H₄³⁺ as a rhombus: a two-sided bound from Temple's inequality, with the next level bounded by Sturmians

An electron moves around these fixed nuclei, with positions (x, y, z) in bohr:
  1: charge 1 at (0.696, 0, 0)
  2: charge 1 at (−0.696, 0, 0)
  3: charge 1 at (0, 0.4, 0)
  4: charge 1 at (0, −0.4, 0)
E is the ground-state energy. In atomic units, without the constant repulsion between the nuclei, H = −∇²/2 + V, where V is the sum over the nuclei of −(charge)/(distance from the nucleus). Write Δ for ∇².
A variational calculation with many Gaussians gives E ≈ −3.9378 (computed). It guides the search, but the proof does not rely on it. The task is to bound E from both sides, without a basis set. Proved bounds are rounded outwards at each step, and the window comes from the printed bounds.

Let E₁ be the next level among states that are even in x, y and z, as the lowest one is. On these states (H − E)(H − E₁) ≥ 0, as no level lies between. For a trial state with mean ⟨H⟩ < E₁ and variance σ² = ⟨H²⟩ − ⟨H⟩², that gives
  ⟨H⟩ − σ²/(E₁ − ⟨H⟩) ≤ E ≤ ⟨H⟩ (Temple's inequality).
E₁ may be replaced by a proved lower bound that is still above ⟨H⟩, but not by a variational estimate, which is too high. So first bound E₁ from below.

Let T = (k² − ∇²)/2. By the Birman–Schwinger principle, H has as many levels below −k²/2 as −kT⁻¹V has eigenvalues above k. For one nucleus of charge Z, that operator's eigenvalues are Z/n, and its eigenfunctions are the Sturmians of shell n, which are hydrogen-like orbitals that all have the exponent k. Keep the shells n ≤ N on each nucleus, and raise its other eigenvalues to Z/(N + 1). In the inner product ⟨f|T|g⟩, that gives
  −kT⁻¹V ≤ C + F,
where the number C is the sum of Z/(N + 1) over the nuclei, and F is the sum of Z(1/n − 1/(N + 1)) times the projection on each shell that is kept. F has finite rank, so its eigenvalues are those of a small matrix of the Sturmians' overlaps. These are polynomials times exponentials, such as (1 + kR) exp(−kR) for two 1s Sturmians a distance R apart. If C plus F's second largest eigenvalue on these states is at most k, then E₁ ≥ −k²/2. Each step tries one more shell on each group of nuclei, up to N = 3, and keeps the best if it gains enough. Here are the smallest such k, rounded up, as shells are added, where N is listed for the groups of nuclei {1, 2} and {3, 4}:
  N | size of the matrix | C | k | F's two largest eigenvalues | −k²/2, rounded down
  1, 1 | 2 | 2.000 | 2.19 | 1.148, 0.187 | −2.4
  2, 1 | 4 | 1.667 | 1.95 | 1.527, 0.278 | −2.0 (kept)
  1, 2 | 4 | 1.667 | 1.96 | 1.546, 0.287 | −2.0
  3, 1 | 8 | 1.500 | 1.86 | 1.725, 0.353 | −1.8
  2, 2 | 6 | 1.333 | 1.72 | 1.950, 0.383 | −1.5 (kept)
One more step, not shown, raises the bound by less than 5% of its distance from the computed E, so it is not kept. At k = 1.72, the condition was verified in interval arithmetic, which proves E₁ ≥ −1.5.

Terms that are alike share a coefficient, and are written as sums:
  Σ is over all the nuclei
  Σ_A is over nuclei 1 and 2
  Σ_B is over nuclei 3 and 4
  Σ_K is over the pairs (1, 3), (1, 4), (2, 3) and (2, 4), 0.80 apart
  Σ_L is over the pair (3, 4), 0.80 apart
  Σ_T is over the triples (1, 3, 4) and (2, 3, 4)
Inside a sum, a, b and d are the electron's distances from the first, second and third nucleus. So |∇a| = 1 and Δa = 2/a, and c = ∇a·∇b is the cosine of the angle between the directions to the two nuclei. Also r² = x² + y² + z².

Now take ψ = P, with P a combination of Slater-like functions, so that Hψ = VP − ΔP/2. The variance is the mean square of Hψ/ψ − ⟨H⟩, the deviation of the local energy. The tables of regions show where that is large, but do not steer the search. Each round scans a fixed list of functions, with exponents and constants sized from the variational calculation, skipping any that are nearly combinations of those in use. Of the candidates that do not raise ⟨H⟩ too far, it keeps the one that gives the least σ². The others shown are sampled afterwards, favouring a low σ² or ⟨H⟩ but leaving out near-ties with the one kept. These rounds are only computed, and the last state is then treated rigorously.

Using the computed E, draw an exponent at random near 0.9√(−2E), and round it. Start with equal orbitals on all the nuclei, P = Σ(exp(−2.5a)).
Then ⟨H⟩ ≈ −3.84 and σ² ≈ 2.9. Temple's correction is about 2.9/2.3 ≈ 1.3.

Round 1. The variance comes from these regions:
  region | probability | share of σ² | mean deviation there
  within 0.3 of nucleus 1 or 2 | 8% | 52% | 2.3
  within 0.3 of nucleus 3 or 4 | 11% | 34% | 1.1
  in between | 73% | 14% | −0.4
  over 1 from every nucleus | 8% | under 0.5% | −0.06
Some of the candidates have these Laplacians:
  f = x² exp(−4√(2 + r²)), Δf = (2 + 16r²x²/(2 + r²) + 4r²x²/((2 + r²)√(2 + r²)) − 28x²/√(2 + r²)) exp(−4√(2 + r²)).
  f = Σ_L((a − b)² exp(−1.25a − 1.25b)), Δf = Σ_L((4(a − b)/a − 2.5(a − b)²/a − 4(a − b)/b − 2.5(a − b)²/b + 4(1 − c) + 3.125(1 + c)(a − b)²) exp(−1.25a − 1.25b)).
  f = Σ_K(exp(−2a − 0.5b)), Δf = Σ_K((−4/a − 1/b + 4.25 + 2c) exp(−2a − 0.5b)).
  f = Σ_B(exp(−4a)), Δf = Σ_B((16 − 8/a) exp(−4a)).
  f = exp(−2.5√(0.5 + r²)), Δf = (6.25r²/(0.5 + r²) + 2.5r²/((0.5 + r²)√(0.5 + r²)) − 7.5/√(0.5 + r²)) exp(−2.5√(0.5 + r²)).
With the coefficients that minimize σ² for each of the 90 candidates, the results include:
  function | its coefficient | ⟨H⟩ | σ²
  x² exp(−4√(2 + r²)) | 290 | −3.634 | 2.33
  Σ_L((a − b)² exp(−1.25a − 1.25b)) | −1.3 | −3.837 | 1.99
  Σ_K(exp(−2a − 0.5b)) | 0.50 | −3.807 | 2.51
  Σ_T(exp(−0.84a − 0.84b − 0.84d)) | 8.6 | −3.934 | 0.0411
  Σ_B(exp(−4a)) | −0.30 | −3.825 | 2.22
  exp(−2.5√(0.5 + r²)) | 8.9 | −3.928 | 0.0955
Keep Σ_T(exp(−0.84a − 0.84b − 0.84d)). Rounded, P = Σ(exp(−2.5a)) + 9 Σ_T(exp(−0.84a − 0.84b − 0.84d)).
Then ⟨H⟩ ≈ −3.934 and σ² ≈ 0.041. Temple's correction is about 0.041/2.4 ≈ 0.017.

Round 2. The variance comes from these regions:
  region | probability | share of σ² | mean deviation there
  within 0.3 of nucleus 1 or 2 | 6% | 2% | −0.07
  within 0.3 of nucleus 3 or 4 | 11% | 40% | 0.20
  in between | 75% | 56% | −0.03
  over 1 from every nucleus | 8% | 2% | 0.05
Some of the candidates have these Laplacians:
  f = Σ_K(ab exp(−2a − 2b)), Δf = Σ_K((2a/b + 2b/a − 8a − 8b + 2c + 8ab − 4ac − 4bc + 8abc) exp(−2a − 2b)).
  f = Σ_B(a² exp(−6a)), Δf = Σ_B((6 − 36a + 36a²) exp(−6a)).
  f = exp(−4√(2 + r²)), Δf = (16r²/(2 + r²) + 4r²/((2 + r²)√(2 + r²)) − 12/√(2 + r²)) exp(−4√(2 + r²)).
  f = Σ_A(a exp(−2.5a)), Δf = Σ_A((2/a − 10 + 6.25a) exp(−2.5a)).
With the coefficients that minimize σ² for each of the 89 candidates, the results include:
  function | its coefficient | ⟨H⟩ | σ²
  Σ_K(ab exp(−2a − 2b)) | 1.7 | −3.9364 | 0.0100
  Σ_B(a² exp(−6a)) | 3.6 | −3.9351 | 0.0331
  exp(−4√(2 + r²)) | 230 | −3.9370 | 0.0105
  Σ_A(a exp(−2.5a)) | 0.41 | −3.9350 | 0.0338
Keep Σ_K(ab exp(−2a − 2b)). Rounded, P = Σ(exp(−2.5a)) + 4.6 Σ_T(exp(−0.84a − 0.84b − 0.84d)) + 1.7 Σ_K(ab exp(−2a − 2b)).
Then ⟨H⟩ ≈ −3.9364 and σ² ≈ 0.010. Temple's correction is about 0.010/2.4 ≈ 0.0042.

Round 3. The variance comes from these regions:
  region | probability | share of σ² | mean deviation there
  within 0.3 of nucleus 1 or 2 | 6% | 15% | −0.06
  within 0.3 of nucleus 3 or 4 | 11% | 18% | −0.01
  in between | 75% | 59% | within ±0.005
  over 1 from every nucleus | 8% | 8% | 0.08
Some of the candidates have these Laplacians:
  f = Σ_L(exp(−2a − 2b)), Δf = Σ_L((−4/a − 4/b + 8 + 8c) exp(−2a − 2b)).
  f = Σ_A(a exp(−4a)), Δf = Σ_A((2/a − 16 + 16a) exp(−4a)).
  f = Σ_K(b² exp(−2.5a)), Δf = Σ_K((6 − 5b²/a + 6.25b² − 10bc) exp(−2.5a)).
With the coefficients that minimize σ² for each of the 88 candidates, the results include:
  function | its coefficient | ⟨H⟩ | σ²
  Σ_A(a exp(−2.5a)) | −0.18 | −3.9370 | 0.00866
  Σ_L(exp(−2a − 2b)) | −0.93 | −3.9366 | 0.00703
  Σ_A(a exp(−4a)) | no gain (meaning under about 1%)
  Σ_K(b² exp(−2.5a)) | −0.079 | −3.9375 | 0.00407
Keep Σ_K(b² exp(−2.5a)). Rounded, P = Σ(exp(−2.5a)) + 3.5 Σ_T(exp(−0.84a − 0.84b − 0.84d)) + 1.9 Σ_K(ab exp(−2a − 2b)) − 0.08 Σ_K(b² exp(−2.5a)).
Then ⟨H⟩ ≈ −3.9375 and σ² ≈ 0.0041. Temple's correction is about 0.0041/2.4 ≈ 0.0017.
One more round finds a smaller σ², but it is below the search's preset floor on σ², so that state is not kept, and the search stops.

For the last state kept, integration with interval arithmetic on boxes, with separate bounds at the nuclei and far away, gives −3.93762 ≤ ⟨H⟩ ≤ −3.93733 and σ² ≤ 0.00412. Temple's correction is at most 0.00412/2.43 ≤ 0.00170, which proves −3.93932 ≤ E ≤ −3.93733, a window of 0.0020.